Boundary terms in a cluster bound for the Kondo lattice model on the sawtooth chain at n = 1

Spin-½ electrons move on an infinite one-dimensional lattice with sites A and B in each cell. Each site i also has a localized spin ½, labelled i′. Each cell's bonds, with the far end's cell offset in brackets, are of two types:
  α (base): A–A(1), with t = 1
  β (teeth): A–B, B–A(1), with t = 2
Coordination numbers are 4 for A, and 2 for B.

  H = −Σ_bonds t T_ij + Σ_sites J_K S_i·S_i′,

with T_ij = Σ_σ (c†_iσ c_jσ + h.c.), n_i = n_i↑ + n_i↓ and S_i the spin at i. Here J_K = −4. There is n = 1 electron per site, and e is the ground-state energy per site.

Take the cluster A0 B0 A1 B1, with sites numbered 1 to 4 in that order. Sites are named by position, so B1 is site B of cell 1. Which equalities between the means of equivalent operators raise its lower bound on e most, starting from equal weights?

Bounds are rounded outwards (lower ones down, upper ones up). Gaps and percentages come from the printed numbers.

Averaging a ground state over the lattice's symmetries keeps its energy and gives equivalent terms equal means. So if a cluster operator h has the same total coefficient, for each type of term, as one cell of H − μ Σ n_i, then 2e − 2μ = ⟨h⟩, which is at least the lowest level λ of h over all sectors of particle number and Sᶻ. Each bound has its own best μ, and a cluster's means refer to a mixture of the lowest states of h with the right density. The cluster has the bonds α 13, β 12 23 34. Equal weights give
  h = −T_13 − (4/3)(T_12 + T_23 + T_34) − 2(S_1·S_1′ + S_2·S_2′ + S_3·S_3′ + S_4·S_4′) − μ[0.5(n_1 + n_2 + n_3 + n_4)],
and e ≥ −3.4318 at μ ≈ 0.00. The largest sector has 346 states. Some of the means that should agree are (uncertified)
  S_1·S_1′ 0.115, S_3·S_3′ 0.097;
  T_12 1.625, T_23 0.830, T_34 1.599;
  n_1 0.891, n_3 0.942;
  n_2 0.881, n_4 1.286.

Upper bounds come from trial states. Uncorrelated sites, filled at random so as to minimize just the on-site terms, have energy −1. A Fermi sea among frozen local spins (hardly any net spin) gives e ≤ −2.8745. Matrix-product states of bond dimension 16, 40 and 100 give e ≤ −2.9572, −2.9649 and −2.9663. A gap is the distance from a lower bound to −2.9663, relative to the energy −1 + 2.9663 = 1.9663 gained over the uncorrelated sites.

If operators F and G are equivalent in the lattice, a multiple of F − G may be added to h, and the best one forces ⟨F⟩ = ⟨G⟩. We write d_i = n_i↑ n_i↓, X_ij = Σ_σ (c†_iσ c_jσ + h.c.) n_i,−σ, Y_ij = Σ_σ (c†_iσ c_jσ + h.c.)(n_i,−σ − n_j,−σ)² and S_ij = ½ c†_i σ c_j + h.c. (σ being the Pauli matrices). For the five types of operator whose means disagree most, among simple ones on up to three orbitals, imposing just the most violated relation gives
  Y_12 − Y_23, with mean 0.928: e ≥ −3.3115;
  n_3 T_12 − n_1 T_23, with mean 0.902: e ≥ −3.3472;
  n_2 S_2′·S_3′ − n_4 S_3′·S_4′, with mean 0.826: e ≥ −3.4096;
  T_12 − T_23, with mean 0.795: e ≥ −3.3191;
  X_43 − X_23, with mean 0.707: e ≥ −3.2401.
Each step below makes such trials and keeps the best, reoptimizing all coefficients. An arrow is a translation, and ~ another symmetry.
step | F | G | their sites | ⟨F⟩, ⟨G⟩ before | both after | lower bound | its rise as a share of the starting gap
1 | X_43 | X_23 | B1 A1 ~ B0 A1 | 1.062, 0.355 | 0.638 | −3.2401 | 41%
2 | Y_12 | Y_23 | A0 B0 ~ B0 A1 | 1.164, 0.868 | 1.015 | −3.2297 | 2.2%
3 | n_4 | n_2 | B1 → B0 | 1.080, 0.943 | 1.018 | −3.2000 | 6.4%
4 | d_3 T_12 | d_1 T_23 | A1 A0 B0 ~ A0 B0 A1 | 0.263, 0.090 | 0.213 | −3.1816 | 4.0%
5 | n_1 T_23 | n_3 T_12 | A0 B0 A1 ~ A1 A0 B0 | 1.320, 1.148 | 1.180 | −3.1705 | 2.4%
6 | n_1 S_1′·S_2 | n_3 S_3′·S_4 | A0 B0 → A1 B1 | −0.075, −0.174 | −0.124 | −3.1609 | 2.1%
7 | T_34 | T_12 | A1 B1 → A0 B0 | 1.352, 1.249 | 1.311 | −3.1515 | 2.0%
8 | S_3′·S_4′ | S_2′·S_3′ | A1 B1 ~ B0 A1 | −0.281, −0.588 | −0.348 | −3.1475 | 0.9%
9 | S_2′·S_3 | S_1·S_2′ | B0 A1 ~ A0 B0 | −0.095, −0.155 | −0.109 | −3.1441 | 0.7%
10 | n_2 S_4·S_4′ | n_4 S_2·S_2′ | B0 B1 ~ B1 B0 | 0.144, 0.097 | 0.113 | −3.1309 | 2.8%
11 | S_3′·S_34 | S_1′·S_12 | A1 B1 → A0 B0 | 0.024, −0.035 | −0.013 | −3.1233 | 1.6%
12 | n_2 S_3·S_4′ | n_4 S_2′·S_3 | B0 A1 B1 ~ B1 B0 A1 | −0.079, −0.146 | −0.123 | −3.1155 | 1.7%

Steps 1, 2, 4, 5, 6, 8, 9, 10, 11 and 12 bring in operators that h did not contain. Rounded to three decimals, the final certificate, at μ = 0.99, adds to h
  0.182(X_43 − X_23) + 0.423(Y_12 − Y_23) + 0.871(n_4 − n_2) + 0.296(d_3 T_12 − d_1 T_23) + 0.035(n_1 T_23 − n_3 T_12) + 0.296(n_1 S_1′·S_2 − n_3 S_3′·S_4) + 0.458(T_34 − T_12) + 0.028(S_3′·S_4′ − S_2′·S_3′) + 0.39(S_2′·S_3 − S_1·S_2′) + 1.52(n_2 S_4·S_4′ − n_4 S_2·S_2′) + 0.58(S_3′·S_34 − S_1′·S_12) + 0.408(n_2 S_3·S_4′ − n_4 S_2′·S_3).
With 0, 1, 2, … electrons the lowest levels are about −0.02, −4.31, −7.91, −8.211, −8.211, −8.210, −7.73, −6.42, −3.98. The proved minimum gives e ≥ [−8.2111 + 0.99 × 2]/2 ≥ −3.1156. A separate certificate, not shown, has less rounded coefficients, and its own minimum over all particle numbers gives −3.1155.

Optimizing the weights of H's terms imposes 6 relations and gives −3.1239. Whole families (on any orbitals, primed or not), with P_ij = c†_i↑ c†_i↓ c_j↓ c_j↑ + h.c. and R_kij = c†_k↑ c†_k↓ (c_i↓ c_j↑ + c_j↓ c_i↑) + h.c., add to that:
family | more relations | lower bound | share of that gap closed
+ n_k S_i·S_j | 28 | −3.1032 | 13%
+ d_k S_i·S_j | 28 | −3.1059 | 11%
+ S_i·S_j | 10 | −3.1131 | 6.9%
+ S_k·S_ij | 10 | −3.1137 | 6.5%
+ n_i d_j | 6 | −3.1231 | 0.5%
+ n_k T_ij | 2 | −3.1233 | 0.4%
+ d_i | 2 | −3.1234 | 0.3%
+ X_ij | 6 | −3.1235 | 0.3%
+ n_i n_j | 2 | −3.1236 | 0.2%
+ R_kij | 2 | −3.1236 | 0.2%
+ d_i d_j | 2 | −3.1237 | 0.1%
+ d_k T_ij | 2 | −3.1237 | 0.1%
+ the families on up to two orbitals together | 32 | −3.1110 | 8.2%
+ the families on up to three orbitals together | 104 | −3.1029 | 13%
The first eight families' largest mismatches at the optimized weights are n_1 S_1′·S_2′ −0.197 against n_3 S_2′·S_3′ −0.548; d_1 S_1′·S_2′ −0.017 against d_3 S_2′·S_3′ −0.120; S_1′·S_2′ −0.270 against S_2′·S_3′ −0.563; S_2′·S_24 −0.013 against S_4′·S_24 −0.072; n_4 d_3 0.111 against n_2 d_1 0.099; n_4 T_23 1.337 against n_2 T_34 1.323; d_2 0.223 against d_4 0.212; X_12 0.649 against X_34 0.635.
The families P_ij and Y_ij, with four relations in all, gain next to nothing alone and have no row. The last row took 30 s from a warm start, and the twelve chosen relations reach 96% of its gain over their starting point.

The gap 0.1366 of the best bound splits among the terms of H by the difference of their uncertified means:
term | coefficient per site | mean in the bound | in the best trial state | part of the gap
S_i·S_i′ on A | −2 | 0.1124 | 0.1025 | 0.020
S_i·S_i′ on B | −2 | 0.1124 | 0.1115 | 0.002
T_ij on α bonds | −0.5 | 0.00002 | 0.4457 | −0.223
T_ij on β bonds | −2 | 1.3266 | 1.1577 | 0.338

Result: −3.1029 ≤ e ≤ −2.9663, a gap of 6.9%. The lower bound comes from adding the families on up to three orbitals together, by a separate certificate that is not shown. The best mean-field energy found, −2.8745, is too high by 0.0918 to 0.2284.